Critical couplings of two, three and many bosons with the attraction (1/r)e^(−r) + (1/r)e^(−4r)

In the 3D continuum (ħ = 1), N bosons have H = Σ pᵢ²/2 − gΣ v(rᵢⱼ), with v = (1/r)e^(−r) + (1/r)e^(−4r). Let g(N) be the infimum of the g at which H takes negative values. Bound g(3), and compare with g(2).

Final and intermediate bounds are rounded outwards (lower ones down, upper ones up), with the terms of ⟨v⟩ rounded down and the closing ranges of g inwards. Gaps come from the printed bounds.

1. Reduction to a pair. Since Σ pᵢ² ≥ Σ (pᵢ − pⱼ)²/N, H is at least 2/N of a sum of two-body Hamiltonians with coupling Ng/2. So g(N) ≥ 2g(2)/N. As v ≥ 0, by Birman and Schwinger 1/g(2) is the largest eigenvalue of the s-wave kernel K = √v(r)·min(r, r′)·√v(r′) on r > 0. No eigenvalue is negative, so the largest lies between tr K²/tr K and √(tr K²) ≤ tr K.

2. The trace. tr K = ∫rv dr = 1 + 1/4 = 5/4, so g(2) ≥ 0.8 and g(3) ≥ 2·0.8/3 = 8/15 ≥ 0.533.

3. The trace of the square. tr K² = 2∫vI dr, where I = ∫₀ʳ s²v ds = 17/16 − (1 + r)e^(−r) − (1/16 + r/4)e^(−4r). The 1/r terms give ∫Σ c·e^(−ar)dr/r = −Σ c ln a, as Σc = 0. Collecting equal exponents, tr K² = 2(−1/2 − 1/4 − 1/32 + ln(2) − (17/16)·ln(4) + (17/16)·ln(5) + (1/16)·ln(8)) ≈ 0.55790. So 1.338 ≤ 1/√(tr K²) ≤ g(2) ≤ tr K/tr K² ≤ 2.241, and g(3) ≥ 2·1.338/3 = 0.892.

4. Three bosons. In exp(−(1/2)(r₁₂ + r₁₃ + r₂₃)), integrating out the third particle gives r₁₂ the density (8r²/7 + 8r³/7 + 8r⁴/21)e^(−2r), so ⟨v⟩ ≥ 0.12698 + 0.08465 + 0.02821 + 0.03174 + 0.01058 + 0.00176 = 0.28392. By parts, the kinetic energy for each pair is (1/2)⟨1/r⟩ = 5/14, and ⟨H⟩ < 0 once g⟨v⟩ exceeds it. So g(3) ≤ (5/14)/0.28392 ≤ 1.258.

5. Many bosons. With all in e^(−5r/4), r₁₂ has the density (125r²/128 + 625r³/256 + 3125r⁴/1536)e^(−5r/2), so ⟨v⟩ ≥ 0.07971 + 0.11388 + 0.08134 + 0.02311 + 0.01777 + 0.00683 = 0.32264. The relative kinetic energy is (25/32)(N − 1), against gN(N − 1)⟨v⟩/2. So N·g(N) ≤ (25/16)/0.32264 ≤ 4.843, while step 1 gives N·g(N) ≥ 2.676.

Result: 0.892 ≤ g(3) ≤ 1.258. Relative to the lower bound on g(2), 1.338, the gaps are 54.2% (trace) and 27.4% (trace of the square). For 1.258 < g < 1.338, three bind and two don't. For 0.808 < g < 0.892, six have negative energy and three don't. Numerically g(2) ≈ 1.412 (uncertified).

Second case. N bosons have H = Σ pᵢ²/2 − gΣ v(rᵢⱼ), with v = (1/r)e^(−r) + (8/r)e^(−4r).

1. Reduction to a pair. As in the last case.

2. The trace. tr K = ∫rv dr = 1 + 2 = 3, so g(2) ≥ 0.3333 and g(3) ≥ 2·0.3333/3 = 0.2222.

3. The trace of the square. tr K² = 2∫vI dr, where I = ∫₀ʳ s²v ds = 3/2 − (1 + r)e^(−r) − (1/2 + 2r)e^(−4r). Collecting equal exponents, tr K² = 2(−1/2 − 2 − 2 + ln(2) − 12·ln(4) + (17/2)·ln(5) + 4·ln(8)) ≈ 3.1112. So 0.5669 ≤ 1/√(tr K²) ≤ g(2) ≤ tr K/tr K² ≤ 0.9643, and g(3) ≥ 2·0.5669/3 ≥ 0.3779.

4. Three bosons. In exp(−(r₁₂ + r₁₃ + r₂₃)), integrating out the third particle gives r₁₂ the density (64r²/7 + 128r³/7 + 256r⁴/21)e^(−4r), so ⟨v⟩ ≥ 0.3657 + 0.2925 + 0.1170 + 1.1428 + 0.5714 + 0.1428 = 2.6322. By parts, the kinetic energy for each pair is ⟨1/r⟩ = 10/7, and ⟨H⟩ < 0 once g⟨v⟩ exceeds it. So g(3) ≤ (10/7)/2.6322 ≤ 0.5428.

5. Many bosons. With all in e^(−3r), r₁₂ has the density (27r²/2 + 81r³ + 162r⁴)e^(−6r), so ⟨v⟩ ≥ 0.2755 + 0.4723 + 0.4048 + 1.08 + 1.296 + 0.7776 = 4.3062. The relative kinetic energy is (9/2)(N − 1), against gN(N − 1)⟨v⟩/2. So N·g(N) ≤ 9/4.3062 ≤ 2.091, while step 1 gives N·g(N) ≥ 1.1338.

Result: 0.3779 ≤ g(3) ≤ 0.5428. Relative to the lower bound on g(2), 0.5669, the gaps are 56.6% (trace) and 29.1% (trace of the square). For 0.5428 < g < 0.5669, three bind and two don't. For 0.3485 < g < 0.3779, six have negative energy and three don't. Numerically g(2) ≈ 0.5985 (uncertified).

Third case. N bosons have H = Σ pᵢ²/2 − gΣ v(rᵢⱼ), with v = (1/r)e^(−r) + (48/r)e^(−4r).

1. Reduction to a pair. As in the last case.

2. The trace. tr K = ∫rv dr = 1 + 12 = 13, so g(2) ≥ 0.07692 and g(3) ≥ 2·0.07692/3 ≥ 0.0512.

3. The trace of the square. tr K² = 2∫vI dr, where I = ∫₀ʳ s²v ds = 4 − (1 + r)e^(−r) − (3 + 12r)e^(−4r). Collecting equal exponents, tr K² = 2(−1/2 − 12 − 72 + ln(2) − 192·ln(4) + 51·ln(5) + 144·ln(8)) ≈ 63.091. So 0.1258 ≤ 1/√(tr K²) ≤ g(2) ≤ tr K/tr K² ≤ 0.2061, and g(3) ≥ 2·0.1258/3 = 629/7500 ≥ 0.0838.

4. Three bosons. In exp(−(3/2)(r₁₂ + r₁₃ + r₂₃)), integrating out the third particle gives r₁₂ the density (216r²/7 + 648r³/7 + 648r⁴/7)e^(−6r), so ⟨v⟩ ≥ 0.629 + 0.539 + 0.231 + 14.811 + 8.886 + 2.666 = 27.762. By parts, the kinetic energy for each pair is (3/2)⟨1/r⟩ = 45/14, and ⟨H⟩ < 0 once g⟨v⟩ exceeds it. So g(3) ≤ (45/14)/27.762 ≤ 0.1158.

5. Many bosons. With all in e^(−4r), r₁₂ has the density (32r² + 256r³ + 2048r⁴/3)e^(−8r), so ⟨v⟩ ≥ 0.395 + 0.702 + 0.624 + 10.666 + 14.222 + 9.481 = 36.09. The relative kinetic energy is 8(N − 1), against gN(N − 1)⟨v⟩/2. So N·g(N) ≤ 16/36.09 ≤ 0.4434, while step 1 gives N·g(N) ≥ 0.2516.

Result: 0.0838 ≤ g(3) ≤ 0.1158. Relative to the lower bound on g(2), 0.1258, the gaps are 51.4% (trace) and 25.4% (trace of the square). For 0.1158 < g < 0.1258, three bind and two don't. For 0.0739 < g < 0.0838, six have negative energy and three don't. Numerically g(2) ≈ 0.1317 (uncertified).

Fourth case. N bosons have H = Σ pᵢ²/2 − gΣ v(rᵢⱼ), with v = (1/r)e^(−r) − (1/r)e^(−4r).

1. Reduction to a pair. As in the last case.

2. The trace. tr K = ∫rv dr = 1 − 1/4 = 3/4, so g(2) ≥ 1.333 and g(3) ≥ 2·1.333/3 = 1333/1500 ≥ 0.888.

3. The trace of the square. tr K² = 2∫vI dr, where I = ∫₀ʳ s²v ds = 15/16 − (1 + r)e^(−r) + (1/16 + r/4)e^(−4r). Collecting equal exponents, tr K² = 2(−1/2 + 1/4 − 1/32 + ln(2) + (15/16)·ln(4) − (17/16)·ln(5) + (1/16)·ln(8)) ≈ 0.26297. So 1.950 ≤ 1/√(tr K²) ≤ g(2) ≤ tr K/tr K² ≤ 2.853, and g(3) ≥ 2·1.950/3 = 1.3.

4. Three bosons. In exp(−(1/3)(r₁₂ + r₁₃ + r₂₃)), integrating out the third particle gives r₁₂ the density (64r²/189 + 128r³/567 + 256r⁴/5103)e^(−4r/3), so ⟨v⟩ ≥ 0.062196 + 0.035540 + 0.010154 − 0.011905 − 0.002977 − 0.000373 = 0.092635. By parts, the kinetic energy for each pair is (1/3)⟨1/r⟩ = 10/63, and ⟨H⟩ < 0 once g⟨v⟩ exceeds it. So g(3) ≤ (10/63)/0.092635 ≤ 1.714.

5. Many bosons. With all in e^(−0.8r), r₁₂ has the density (0.256r² + 0.4096r³ + 2048r⁴/9375)e^(−1.6r), so ⟨v⟩ ≥ 0.037869 + 0.046609 + 0.028682 − 0.008164 − 0.004665 − 0.001333 = 0.098998. The relative kinetic energy is 0.32(N − 1), against gN(N − 1)⟨v⟩/2. So N·g(N) ≤ 0.64/0.098998 ≤ 6.465, while step 1 gives N·g(N) ≥ 3.9.

Result: 1.3 ≤ g(3) ≤ 1.714. Relative to the lower bound on g(2), 1.950, the gaps are 42.4% (trace) and 21.2% (trace of the square). For 1.714 < g < 1.950, three bind and two don't. For 1.293 < g < 1.3, five have negative energy and three don't. Numerically g(2) ≈ 2.004 (uncertified).